Intermediate Hamiltonians for the field of a Gaussian charge

In the continuum in three dimensions, H = −½∇² + V(r) in atomic units, with V(r) = −erf(0.5r)/r. Bound the lowest level E with ℓ = 0 and with ℓ = 1, by splitting off a solvable Coulomb Hamiltonian H₀ and projecting the rest on N functions. Errors, in brackets, are relative to the binding energy.

Bounds are rounded outwards (lower ones down, upper ones up), and the Sturmians' κ and Z in the safe direction. Errors come from the printed numbers.

Write H = H₀ + W with W > 0. By Cauchy–Schwarz, W ≥ Σ|i⟩(B⁻¹)ᵢⱼ⟨j| for any N functions, where Bᵢⱼ = ⟨i|1/W|j⟩. Bazley takes H₀'s lowest eigenstates, so the levels are bounded below by those of an N×N matrix, but capped at the first level of H₀ that is left out. Ritz's upper bound uses ⟨i|W|j⟩ in place of B⁻¹. Integrals and eigenvalues are enclosed in interval arithmetic, and errors are measured from the middle of a validated node count's interval. The tables give that matrix's lowest eigenvalue, the cap, and the resulting bounds.

For ℓ = 0, −0.237075280 < E < −0.237075278, and the next level is between −0.08545 and −0.08544. The base potential −1.05/r leaves W = 1.05/r − erf(0.5r)/r. H₀'s levels begin −0.55125, −441/3200 and −49/800, and its first two reduced radial functions are r e^(−21r/20) and (1 − 21r/40)r e^(−21r/40). In the first, ⟨1/W⟩ ≈ 8.08585, whose inverse 0.123673 replaces ⟨W⟩ ≈ 0.627097. For N = 2, with normalized functions, B ≈ [[8.08585, −10.8620], [−10.8620, 110.351]] and B⁻¹ ≈ [[0.142517, 0.0140282], [0.0140282, 0.0104428]].
N | matrix's lowest | cap | lower | Ritz | lower, next level
1 | −0.4276 | −441/3200 | −0.428 (81%) | 0.076 (132%) | −0.1379 (61%)
2 | −0.4094 | −49/800 | −0.410 (73%) | −0.193 (19%) | −0.1267 (48%)
3 | −0.4041 | −441/12800 | −0.405 (71%) | −0.199 (16%) | −0.1257 (47%)
4 | −0.4019 | −0.02205 | −0.402 (70%) | −0.201 (15%) | −0.1253 (47%)
6 | −0.40003 | −9/800 | −0.401 (69%) | −0.202 (15%) | −0.1250 (46%)

The deeper base −4.7/r, tuned for N = 6, has the levels −11.045, −2.76125 and −2209/1800. In its lowest state, ⟨1/W⟩ ≈ 0.0715003, whose inverse 13.9860 replaces ⟨W⟩ ≈ 21.5320. For N = 2, with normalized functions, B ≈ [[0.0715003, −0.0288327], [−0.0288327, 0.317827]] and B⁻¹ ≈ [[14.5170, 1.31696], [1.31696, 3.26584]].
N | matrix's lowest | cap | lower | Ritz | lower, next level
1 | 2.941 | −2.76125 | −2.77 (1070%) | 10.5 (4530%) | −2.77 (3140%)
2 | 0.0044 | −2209/1800 | −1.228 (418%) | 0.195 (182%) | −1.23 (1340%)
3 | −0.22880 | −0.6903125 | −0.691 (191%) | −0.212 (11%) | −0.691 (709%)
4 | −0.24009 | −0.4418 | −0.442 (86%) | −0.2350 (0.88%) | −0.442 (417%)
6 | −0.24015 | −2209/9800 | −0.2402 (1.3%) | −0.2351 (0.83%) | −0.226 (164%)
The cap sets the lower bound on E at N = 1, 2, 3 and 4.

Bound Coulomb states are not complete, but the Sturmians Sₙ, which are r e^(−κr) times Laguerre polynomials orthonormal in the weight 1/r, are. With a base −Z/r, they make H₀ + ½κ² diagonal, with entries κ(n + 1) − Z for n = 0, 1, …. Projecting W on Sₙ/r then proves E ≥ −½κ² if that diagonal plus B⁻¹ is positive, and no omitted entry is negative. Any Z ≥ 1 keeps W positive, and Z is taken about as large as the omitted entries allow. The Ritz column uses its own κ, at which −½κ² is its result. For N = 1, κ = 0.6904 and Z = 1.38 give the entries −0.6896 and 0.0008, and B⁻¹ ≈ 0.689750 lifts the first to 0.00015. For N = 2, κ = 0.68883 and Z = 2 give the entries −1.31117, −0.62234 and 0.06649. Then B ≈ [[0.7390895, −0.1338274], [−0.1338274, 0.8474306]], and the sum [[0.0816744, 0.219960], [0.219960, 0.592434]] has determinant 4.3×10⁻⁶.
N | κ | Z | lower | Sturmian Ritz | time
1 | 0.6904 | 1.38 | −0.2384 (0.56%) | −0.196 (17%) | 80 ms
2 | 0.68883 | 2 | −0.23725 (0.074%) | −0.23652 (0.23%) | 0.2 s
3 | 0.68866 | 2.7 | −0.237127 (0.022%) | −0.23694 (0.057%) | 0.4 s
4 | 0.688605 | 3.4 | −0.237089 (0.0058%) | −0.23697 (0.044%) | 0.6 s
6 | 0.68858655 | 4.8 | −0.23707572 (0.00019%) | −0.2370683 (0.0029%) | 1 s
From below, one Sturmian beats the best result with six bound states.

For ℓ = 1, −0.11376980 < E < −0.11376979, and the next level is between −0.05193 and −0.05192. With the base −1.05/r, H₀'s levels begin −441/3200, −49/800 and −441/12800, and its first two reduced radial functions are r²e^(−21r/40) and (1 − 7r/40)r²e^(−7r/20). In the first, ⟨1/W⟩ ≈ 85.7200, whose inverse 0.0116659 replaces ⟨W⟩ ≈ 0.0323563. For N = 2, with normalized functions, B ≈ [[85.7200, −38.2827], [−38.2827, 235.839]] and B⁻¹ ≈ [[0.0125777, 0.00204168], [0.00204168, 0.00457160]].
N | matrix's lowest | cap | lower | Ritz | lower, next level
1 | −0.1261 | −49/800 | −0.127 (12%) | −0.1054 (7.4%) | −0.0613 (18%)
2 | −0.1253 | −441/12800 | −0.126 (11%) | −0.1086 (4.5%) | −0.0567 (9.2%)
3 | −0.1250003 | −0.02205 | −0.126 (11%) | −0.1093 (3.9%) | −0.0563 (8.4%)
4 | −0.1249 | −49/3200 | −0.125 (9.9%) | −0.1096 (3.7%) | −0.0562 (8.2%)
6 | −0.1247 | −441/51200 | −0.125 (9.9%) | −0.1098 (3.5%) | −0.0561 (8.0%)

The deeper base −3.8/r, tuned for N = 6, has the levels −1.805, −361/450 and −0.45125. In its lowest state, ⟨1/W⟩ ≈ 0.4246312, whose inverse 2.35498 replaces ⟨W⟩ ≈ 3.12248. For N = 2, with normalized functions, B ≈ [[0.4246312, −0.1727406], [−0.1727406, 1.160982]] and B⁻¹ ≈ [[2.50671, 0.372969], [0.372969, 0.916833]].
N | matrix's lowest | cap | lower | Ritz | lower, next level
1 | 0.5500 | −361/450 | −0.803 (606%) | 1.32 (1260%) | −0.803 (1450%)
2 | −0.0665 | −0.45125 | −0.452 (297%) | −0.036 (68%) | −0.452 (770%)
3 | −0.11193 | −0.2888 | −0.289 (154%) | −0.1105 (2.9%) | −0.289 (457%)
4 | −0.1137961 | −361/1800 | −0.201 (77%) | −0.113683 (0.076%) | −0.201 (287%)
6 | −0.1138095 | −361/3200 | −0.113810 (0.035%) | −0.113728 (0.037%) | −0.1129 (117%)
The cap sets the lower bound on E at N = 1, 2, 3 and 4.

With Sturmians, the entries are κ(n + 2) − Z. For N = 1, κ = 0.4788 and Z = 1.43 give the entries −0.4724 and 0.0064, and B⁻¹ ≈ 0.472448 lifts the first to 0.000048. For N = 2, κ = 0.47732 and Z = 1.9 give the entries −0.94536, −0.46804 and 0.00928. Then B ≈ [[1.0540992, −0.063834522], [−0.063834522, 1.0322357]], and the sum [[0.0068835, 0.058888], [0.058888, 0.50437]] has determinant 4.0×10⁻⁶.
N | κ | Z | lower | Sturmian Ritz | time
1 | 0.4788 | 1.43 | −0.11463 (0.76%) | −0.1110 (2.4%) | 60 ms
2 | 0.47732 | 1.9 | −0.11392 (0.13%) | −0.11295 (0.72%) | 0.2 s
3 | 0.477096 | 2.3 | −0.113811 (0.036%) | −0.11353 (0.21%) | 0.3 s
4 | 0.477027 | 2.8 | −0.1137774 (0.0067%) | −0.113707 (0.055%) | 0.4 s
6 | 0.4770134 | 3.8 | −0.1137709 (0.00097%) | −0.1137670 (0.0025%) | 0.7 s
From below, four Sturmians beat the best result with six bound states.